Lowest level of a quantum-well structure with 500 meV barriers

In this cross-section the outer rectangles reach to infinity. The inner columns are 4, 5 and 3 nm wide, and the inner rows, from the top, 5, 4 and 3 nm high.

  1    2    3    4    5
  6    7    8   [9]  10
 11  [12] [13] [14] [15]
 16   17  [18]  19   20
 21   22   23   24   25

Brackets mark the well material, with V = 0 and effective mass m = 0.04. Elsewhere V = 500 meV and m = 0.08. Bound the lowest level E of −∇·c∇ + V in the plane, where c = (38.1/m) meV·nm², and its binding energy below the continuum of the quantum wells. Where is the coarse lower bound's slack?

Bounds, including those on the binding energy, are rounded outwards (lower ones down, upper ones up). Gaps and binding energies come from the printed bounds.

In meV and nm, c = 952.5 in the well and 476.3 outside. Motion along any one column or row costs at least that line's one-dimensional lowest level ε.

line | well widths | ε ≥
column 1, 6, 11, 16, 21 | no well | 500
column 2, 7, 12, 17, 22 | 4 nm | 156
column 3, 8, 13, 18, 23 | 7 nm | 80.3
column 4, 9, 14, 19, 24 | 9 nm | 57
column 5, 10, 15, 20, 25 | 4 nm | 156
row 1, 2, 3, 4, 5 | no well | 500
row 6, 7, 8, 9, 10 | 3 nm | 207
row 11, 12, 13, 14, 15 | unbounded | 0
row 16, 17, 18, 19, 20 | 5 nm | 121.8
row 21, 22, 23, 24, 25 | no well | 500

The outermost lines put the continuum's edge between 156.082 and 156.083. With ε as the potential along the other axis, and the smaller c throughout, the adiabatic bound is E ≥ 99.5 by columns and 78.7 by rows. Hard walls around a 5×7 nm rectangle give E ≤ 952.5×74π²/1225 ≤ 567.9, too high to show binding.

Hersch's method gives each shared border its own number p, and adds p∫ψ² over that border to the energy on one side and −p∫ψ² on the other, which changes nothing in total. Each rectangle then separates into intervals with these Robin coefficients at their ends (c∂ψ/∂n + pψ = 0), and E is at least the lowest rectangle's level. The table gives each interval's two coefficients and its ground state, with rounded constants and coordinates measured within the rectangle, and adds up the exact levels, each rounded down.

rectangle | x ends: ground state | y ends: ground state | level ≥
1 | (open, −50): exp(0.105x) | (−410, open): exp(−0.861y) | 500 − 5.3 − 353.0 = 141.7
2 | (50, −40): sinh(0.0589x + 0.63) | (−420, open): exp(−0.882y) | 500 − 1.7 − 370.4 = 127.9
3 | (40, −400): cosh(0.840x + 0.10) | (−120, open): exp(−0.252y) | 500 − 336.3 − 30.3 = 133.4
4 | (400, 400): cos(0.622x − 0.93) | (−510, open): exp(−1.07y) | 500 + 184.3 − 546.2 = 138.1
5 | (−400, open): exp(−0.840x) | (−120, open): exp(−0.252y) | 500 − 336.0 − 30.3 = 133.7
6 | (open, −320): exp(0.672x) | (−270, 410): sinh(0.566(5−y) + 0.79) | 500 − 215.1 − 152.7 = 132.2
7 | (320, 60): sin(0.356x + 0.49) | (−450, 420): cosh(0.945(5−y) + 1.7) | 500 + 60.3 − 425.3 = 135.0
8 | (−60, −220): cosh(0.476x − 0.27) | (−350, 120): cosh(0.735(5−y) + 0.36) | 500 − 107.9 − 257.6 = 134.5
9 | (220, 260): cos(0.385x − 0.54) | (−170, 510): sinh(0.124(5−y) + 0.24) | 141.4 − 14.6 = 126.8
10 | (−260, open): exp(−0.546x) | (−330, 120): cosh(0.694(5−y) + 0.38) | 500 − 142.0 − 229.1 = 128.9
11 | (open, −470): exp(0.987x) | (360, 270): sin(0.472y + 0.56) | 500 − 463.9 + 106.1 = 142.2
12 | (470, −180): sinh(0.111x + 0.23) | (270, 450): cos(0.382y − 0.64) | −11.7 + 139.1 = 127.4
13 | (180, 30): cos(0.190x − 0.78) | (120, 350): cos(0.312y − 0.38) | 34.2 + 92.9 = 127.1
14 | (−30, 130): cos(0.167x + 0.19) | (320, 170): cos(0.326y − 0.80) | 26.4 + 100.9 = 127.3
15 | (−130, open): exp(−0.136x) | (420, 330): cos(0.392y − 0.84) | −17.8 + 146.3 = 128.5
16 | (open, −210): exp(0.441x) | (280, −360): cosh(0.758y + 1.0) | 500 − 92.6 − 273.6 = 133.8
17 | (210, −320): cosh(0.673x + 0.78) | (260, −270): cosh(0.568y + 2.0) | 500 − 215.9 − 153.5 = 130.6
18 | (320, 250): cos(0.307x − 0.83) | (460, −120): sin(0.206y + 0.40) | 89.9 + 40.5 = 130.4
19 | (−250, 30): cosh(0.556(3−x) + 0.11) | (260, −320): cosh(0.674y + 1.1) | 500 − 147.1 − 216.7 = 136.2
20 | (−30, open): exp(−0.0630x) | (410, −420): cosh(0.882y + 2.2) | 500 − 1.9 − 370.5 = 127.6
21 | (open, −310): exp(0.651x) | (open, −280): exp(0.588y) | 500 − 201.8 − 164.7 = 133.5
22 | (310, −330): cosh(0.693x + 1.7) | (open, −260): exp(0.546y) | 500 − 228.8 − 142.0 = 129.2
23 | (330, 320): sin(0.411x + 0.54) | (open, −460): exp(0.966y) | 500 + 80.5 − 444.4 = 136.1
24 | (−320, 90): cosh(0.685(3−x) + 0.28) | (open, −260): exp(0.546y) | 500 − 223.2 − 142.0 = 134.8
25 | (−90, open): exp(−0.189x) | (open, −410): exp(0.861y) | 500 − 17.1 − 353.0 = 129.9

Hence E ≥ 126.8, set by rectangle 9. Subdividing tightens this. Each row below uses the optimal p on its grid for the lower bound, and Rayleigh–Ritz with piecewise biquadratic functions for the upper one. Those end in exponential tails.

parts per inner side | per open side | numbers p | lower | upper | gap/binding | time
1 | 1 | 40 | 128.4 | 138.9 | 47% | 10 ms
2 | 2 | 180 | 132.1 | 134.6 | 11% | 30 ms
4 | 4 | 760 | 133.39 | 134.00 | 2.8% | 0.1 s
8 | 8 | 3120 | 133.78 | 133.94 | 0.72% | 0.5 s
16 | 17 | 13284 | 133.892 | 133.933 | 0.19% | 3.3 s

It binds by 22.149 to 22.191 meV (the table divides by the first), where the adiabatic bound allows 56.6 and the certificate 29.3.

With undivided rectangles, the best p makes all 25 levels equal, and their Lagrange multipliers act as probabilities. On the best trial state the 25 inequalities have a total slack of 133.933 − 128.4 ≈ 5.5. The shares, uncertified, are:

rectangle | multiplier | trial probability | slack
13 | 29.6% | 31.4% | 7.9%
14 | 17.2% | 17.4% | 7.9%
15 | 15.4% | 14.1% | 2.5%
18 | 13.2% | 13.2% | 4.5%
12 | 6.4% | 6.8% | 2.1%
9 | 8.1% | 5.9% | 7.8%
8 | 2.5% | 2.9% | 21.5%
19 | 1.8% | 2.2% | 13.2%
10 | 1.9% | 1.9% | 19.6%
17 | 1.1% | 1.3% | 8.5%
20 | 1.2% | 1.2% | 0.6%
23 | 0.8% | 0.8% | 0.4%
7 | 0.4% | 0.5% | 1.6%
the other twelve together | 0.4% | 0.4% | 1.9%